Thermal correlation of the spin-½ Heisenberg ferromagnet on the sawtooth chain at T = 8

The infinite sawtooth chain has sites A and B in each cell (x). The bonds are A–A(1), A–B, A–B(−1) and their translates, where a bare letter means cell 0. Each site has Pauli matrices σ = (X, Y, Z), and H is the sum of −σᵢ·σⱼ over bonds. Bound ⟨Z₁Z₂⟩, where spin 1 is on A and spin 2 is on A(1), in any equilibrium state at temperature T = 8 that has all of H's symmetries.

Bounds are rounded outwards (lower ones down, upper ones up), unless marked "about". Gaps come from the printed numbers.

In equilibrium no local operator a can lower the free energy, which gives the energy–entropy balance ⟨a†[H,a]⟩/T ≥ ⟨a†a⟩ ln(⟨a†a⟩/⟨aa†⟩). The right side is convex, and so at least its tangent (1 + t)⟨a†a⟩ − c⟨aa†⟩ whenever c ≥ eᵗ.

Number the nearby sites 3 = A(−1), 4 = B, 5 = B(−1), 6 = A(2), 7 = B(1). Then [H, Z₁] = 2iY₁X₂ + 2iY₁X₃ − 2iX₁Y₂ − 2iX₁Y₃ + 2iY₁X₄ − 2iX₁Y₄ + 2iY₁X₅ − 2iX₁Y₅, and so on. Symmetry, with complex conjugation, reduces the averages needed below to m₁ = ⟨Z₁Z₂⟩, m₂ = ⟨Z₁Z₄⟩, m₃ = ⟨Z₂Z₃⟩ and m₄ = ⟨Z₂Z₅⟩. Each inequality is scaled to whole numbers.

For a lower bound:
a = X₁X₂ − Y₁Y₂ has ⟨a†a⟩ = 2 + 2m₁, ⟨aa†⟩ = 2 + 2m₁ and ⟨a†[H,a]⟩ = 16m₁ + 40m₂ + 8m₃ + 8m₄, and with t = 0, c = 1 gives 2m₁ + 5m₂ + m₃ + m₄ ≥ 0.
a = X₂ − X₁ − iY₁Z₂ has ⟨a†a⟩ = 3 − 6m₁, ⟨aa†⟩ = 3 + 2m₁ and ⟨a†[H,a]⟩ = −8 + 44m₁ + 24m₂ − 8m₃ − 8m₄, and with t = 1/4, c = 9/7 gives −25 + 436m₁ + 84m₂ − 28m₃ − 28m₄ ≥ 0.
The positive operator (1 − X₂X₄)(1 − Y₂Y₄) gives 1 − 3m₂ ≥ 0.
Added with weights 26, 1, 69, these make 44 + 488m₁ + 7m₂ − 2m₃ − 2m₄ ≥ 0. As no m exceeds 1 in size, m₁ ≥ −55/488, about −0.113.

For an upper bound:
a = X₁X₂ + Y₁Y₂ + Z₁Z₂ has ⟨a†a⟩ = 3 − 6m₁, ⟨aa†⟩ = 3 − 6m₁ and ⟨a†[H,a]⟩ = 24m₁ + 24m₂ − 24m₃ − 24m₄, and with t = 0, c = 1 gives m₁ + m₂ − m₃ − m₄ ≥ 0.
a = X₂ − X₁ + iY₁Z₂ − iZ₁Y₂ has ⟨a†a⟩ = 4 + 4m₁, ⟨aa†⟩ = 4 − 12m₁ and ⟨a†[H,a]⟩ = 16 + 40m₁ + 56m₂ + 8m₃ + 8m₄, and with t = 3/2, c = 9/2 gives 10 − 59m₁ + 7m₂ + m₃ + m₄ ≥ 0.
The positive operator (1 − X₂X₄)(1 − Y₂Y₄) gives 1 − 3m₂ ≥ 0.
Added with weights 2, 2, 5, these make 25 − 116m₁ + m₂ ≥ 0. As no m exceeds 1 in size, m₁ ≤ 13/58, about 0.224.

Imposing this for every a on k connected sites, at 12 equally spaced t up to ±1.1, with stationarity and positive density matrices on k + 1 sites, is a semidefinite program. Gaps are relative to a 14-site cluster's uncertified 0.12.
k | shapes of k sites | unknown averages | m₁ ≥ | m₁ ≤ | gap | time
1 | 2 | 2 | −0.339 | 0.334 | 561% | 0.1 s
2 | 2 | 5 | −0.004 | 0.177 | 151% | 0.2 s
3 | 4 | 28 | 0.062 | 0.158 | 80% | 1 s

At k = 3, the range is [−0.667, 0.334] without the balance inequalities, [0.054, 0.302] with only the negative t, [0.055, 0.158] with only the positive t, and [0.060, 0.158] with four t up to ±0.9. Leaving out stationarity changes neither end by as much as 0.001. At other temperatures, with the t spaced to suit, it is [0.027, 0.035] at T = 32, [0.047, 0.074] at T = 16, [0.044, 0.273] at T = 4 and [0.029, 0.332] at T = 2.